Moment bounds for a linear bridge between formally t₂g¹ and t₂g⁵ ions

The cluster has eight orbitals and 10 electrons, with model parameters in eV:
- ion A: orbitals xz, yz and xy at ε = −3, with xz and yz raised by 1; U = 8, J = 1
- ligand L: orbitals x and y at ε = −6; U = 3, J = 0.6
- ion B: orbitals xz, yz and xy at ε = −27, with xz raised by 1; U = 8, J = 1
Each atom has Σ εᵢnᵢ + U Σ nᵢ↑nᵢ↓, plus Kanamori's (U − 5J/2)nᵢnⱼ − 2J Sᵢ·Sⱼ + J(c†ᵢ↑c†ᵢ↓cⱼ↓cⱼ↑ + h.c.) for each pair of its orbitals. The hopping −t Σσ (c†ᵢσ cⱼσ + h.c.) has t = 0.4 for A(xz)–L(x), A(yz)–L(y), B(xz)–L(x) and B(yz)–L(y).

E(S) is this finite model's lowest energy with total spin S, measured from −89 eV, the rounded minimum without hopping. Do high-degree operators on single atoms or bilinears between atoms give the better lower bound?

Bounds are rounded outwards (lower ones down, upper ones up). Gaps and percentages come from the printed numbers, and those marked ≤ are rounded up.

Writing n(s) for n electrons with spin s, the interacting atoms have these lowest energies at and near their fillings:
- A: 0(0) at 0; 1(1/2) at −3; 2(0) at 1.438; 2(1) at 0
- L: 2(0) at −9.6; 2(1) at −10.8; 3(1/2) at −12; 4(0) at −12
- B: 4(0) at −70.562; 4(1) at −72; 5(1/2) at −74; 6(0) at −70

Without hopping, a lowest state has 1(1/2) on A, 4(0) on L and 5(1/2) on B, at −3 − 12 − 74. With it, numerical eigenvectors give E(0) ≤ −0.22375, E(1) ≤ −0.22429, E(2) ≤ 2.8519 and E(3) ≤ 12.0332. For certified lower bounds we minimize ⟨H⟩ over symmetric moments that make ⟨X†Y⟩ positive semidefinite for X and Y in one list for the whole cluster, in a state annihilated by Σnᵢ − 10 and by the total Sᶻ − S and S⁺. The list always has 1, c, c† and the bilinears within each atom.

One route adds the bilinears between atoms, which gives the D, Q and G conditions. The other makes each interacting atom's density matrix positive, and adds the spin-½ parts of its cubic operators c†cc, with adjoints, in which just one orbital, a hopping one, appears an odd number of times. For example, with A's orbitals numbered in order, the commutator of c₁↑ with that atom's energy is −2c₁↑ + 8n₁↓c₁↑ + 5n₂↑c₁↑ + 6n₂↓c₁↑ − S⁻₂c₁↓ + c†₁↓c₂↓c₂↑ + 5n₃↑c₁↑ + 6n₃↓c₁↑ − S⁻₃c₁↓ + c†₁↓c₃↓c₃↑. Sets that were too large or didn't converge for S = 1 are left out.

constraints | moments for each S | seconds | E(0) ≥ | E(1) ≥ | gap/|E(1)|
atomic density matrices | 185, 383 | 0.5 | −0.2782 | −0.2624 | 17%
those + cubic | 467, 947 | 1.4 | −0.2416 | −0.2254 | 0.49%
DQG | 280, 678 | 1.1 | −0.2269 | −0.22433 | ≤0.02%
DQG + atomic density matrices | 341, 803 | 1.6 | −0.2252 | −0.22433 | ≤0.02%

For the triplet, which hopping takes down to −0.224 eV, DQG ends within 0.04 meV, while the atomic route leaves 1.11 meV. The trial states put the singlet 0.54 meV above the triplet, but the best bracket on E(0) is 1.45 meV wide, so the table doesn't prove that order. These are some uncertified optimal moments for S = 1, each rounded on its own, where a hop is Σσ (c†c + h.c.).

mean of | first row | with cubic | DQG | last row | trial state, symmetrized
electrons in A(xz) | 0.052 | 0.027 | 0.026 | 0.026 | 0.026
electrons in A(yz) | 0.045 | 0.027 | 0.027 | 0.027 | 0.027
electrons in A(xy) | 0.988 | 1.000 | 1.000 | 1.000 | 1.000
electrons in L(x) | 1.946 | 1.964 | 1.965 | 1.965 | 1.965
electrons in L(y) | 1.970 | 1.973 | 1.973 | 1.973 | 1.973
electrons in B(xz) | 1.002 | 1.009 | 1.009 | 1.009 | 1.009
electrons in B(yz) | 1.998 | 2.000 | 2.000 | 2.000 | 2.000
electrons in B(xy) | 2.000 | 2.000 | 2.000 | 2.000 | 2.000
spin squared on A | 0.855 | 0.806 | 0.805 | 0.805 | 0.805
spin squared on B | 0.750 | 0.743 | 0.743 | 0.743 | 0.743
hop A(xz)–L(x) | 0.502 | 0.447 | 0.443 | 0.443 | 0.443
hop A(yz)–L(y) | 0.487 | 0.453 | 0.449 | 0.449 | 0.449
hop L(x)–B(xz) | 0.323 | 0.192 | 0.191 | 0.191 | 0.191
hop L(y)–B(yz) | 0.015 | 0.004 | 0.004 | 0.004 | 0.004
spin product of A and B | 0.223 | 0.250 | 0.250 | 0.250 | 0.250

Scaling every hopping changes the comparison as follows.

S | factor | E(S) ≤ | with cubic | gap | DQG | gap
0 | 0.25 | −0.014464 | −0.01545 | 6.8% | −0.014509 | ≤0.32%
0 | 0.5 | −0.05744 | −0.0616 | 7.2% | −0.05783 | 0.68%
0 | 2 | −0.8226 | −0.9030 | 9.8% | −0.8397 | 2.1%
0 | 4 | −2.7110 | −3.017 | 11% | −2.7649 | 2.0%
1 | 0.25 | −0.014467 | −0.014472 | ≤0.04% | −0.014469 | ≤0.02%
1 | 0.5 | −0.057485 | −0.057555 | 0.12% | −0.057488 | ≤0.01%
1 | 2 | −0.82853 | −0.8422 | 1.6% | −0.82906 | 0.064%
1 | 4 | −2.7508 | −2.868 | 4.3% | −2.7562 | 0.20%